Two strictly correlated electrons in a dome-shaped dot with a power-law core

In the continuous plane, two electrons have a density ρ that is the sum of a part ∝ (1 + r²/4)⁻⁵, holding 0.8, and a part ∝ √(1 − r²/36) for r < 6, holding 1.2. Pairs at distance d repel with w = 1/d. V is the least mean repulsion of any plan, a joint distribution of the two positions with density ρ.

Bounds on the repulsion are rounded outwards (lower ones down, upper ones up). Gaps come from the printed numbers.

The distance is at most r₁ + r₂, with equality on opposite sides of the centre. Its mean is therefore at most ∫rρ ≈ 0.8·0.9817 + 1.2·3.534 ≈ 5.026, and as w is falling and convex, V ≥ w(∫rρ) ≥ 0.198. Placing the second electron at −r₁ gives V ≤ ∫ρ/(4r) ≤ 0.462. Convexity also makes it best to match small radii with large ones, since swapping partners brings two distances closer together whenever one pair has both larger radii. With N(r) the mean number within r, the optimal plan has N(r₁) = t and N(r₂) = 2 − t, for t uniform in (0, 1). The two radii meet at r = 2.20.

To bound its energy, cut t into K equal slices. Since w is convex, a pair's mean repulsion in a slice is at least w at its mean distance (Jensen), and at most the chord of w there, drawn across all distances that the positions' ranges allow (w at the least, if they are unbounded). For K = 5, with the chords from unrounded radii:
t | inner radius | outer radius | mean distance | repulsion ≥ | ≤
0 to 0.2 | 0 to 0.524 | 5.01 to ∞ | 0.33817 + 5.4224 | 0.1735 | 0.1996
0.2 to 0.4 | 0.524 to 0.815 | 4.33 to 5.01 | 0.6701 + 4.664 | 0.1874 | 0.1891
0.4 to 0.6 | 0.815 to 1.13 | 3.66 to 4.33 | 0.9678 + 3.993 | 0.2015 | 0.2036
0.6 to 0.8 | 1.13 to 1.56 | 2.95 to 3.66 | 1.332 + 3.309 | 0.2154 | 0.2188
0.8 to 1 | 1.56 to 2.20 | 2.20 to 2.95 | 1.861 + 2.576 | 0.2253 | 0.2311

Averaging over the slices, with the last upper bound standing for V in gap/V:
K | V ≥ | V ≤ | gap/V | time
1 | 0.198 | 0.455 | 128% | <0.01 s
2 | 0.200 | 0.247 | 23% | <0.01 s
5 | 0.20062 | 0.20844 | 3.9% | 0.01 s
20 | 0.20077 | 0.20142 | 0.32% | 0.05 s
100 | 0.200774 | 0.200820 | 0.023% | 0.2 s
500 | 0.2007749 | 0.2007802 | 0.0026% | 1 s

The dual certificate is the Kantorovich potential u, with u′(r) = w′(r + f), where f is the partner's radius, and u(∞) = 0. Then u(r₁) + u(r₂) − w(d) is greatest on the plan, where it equals 0.409, so V = ∫ρu − 0.409. Uncertified values:
r | N(r) | f | w(r + f) | u(r) | u(f)
0.11 | 0.010 | 5.87 | 0.167 | 0.406 | 0.170
0.25 | 0.051 | 5.62 | 0.170 | 0.402 | 0.177
0.44 | 0.147 | 5.21 | 0.177 | 0.397 | 0.190
0.67 | 0.300 | 4.66 | 0.188 | 0.389 | 0.208
0.89 | 0.451 | 4.16 | 0.198 | 0.381 | 0.227
1.1 | 0.582 | 3.719 | 0.208 | 0.372 | 0.245
1.4 | 0.734 | 3.19 | 0.218 | 0.359 | 0.269
1.9 | 0.915 | 2.52 | 0.226 | 0.334 | 0.302
2.4 | 1.054 | 2.01 | 0.227 | 0.308 | 0.328
3.3 | 1.297 | 1.33 | 0.216 | 0.263 | 0.362
4.3 | 1.592 | 0.826 | 0.195 | 0.221 | 0.383
5.2 | 1.851 | 0.443 | 0.177 | 0.190 | 0.397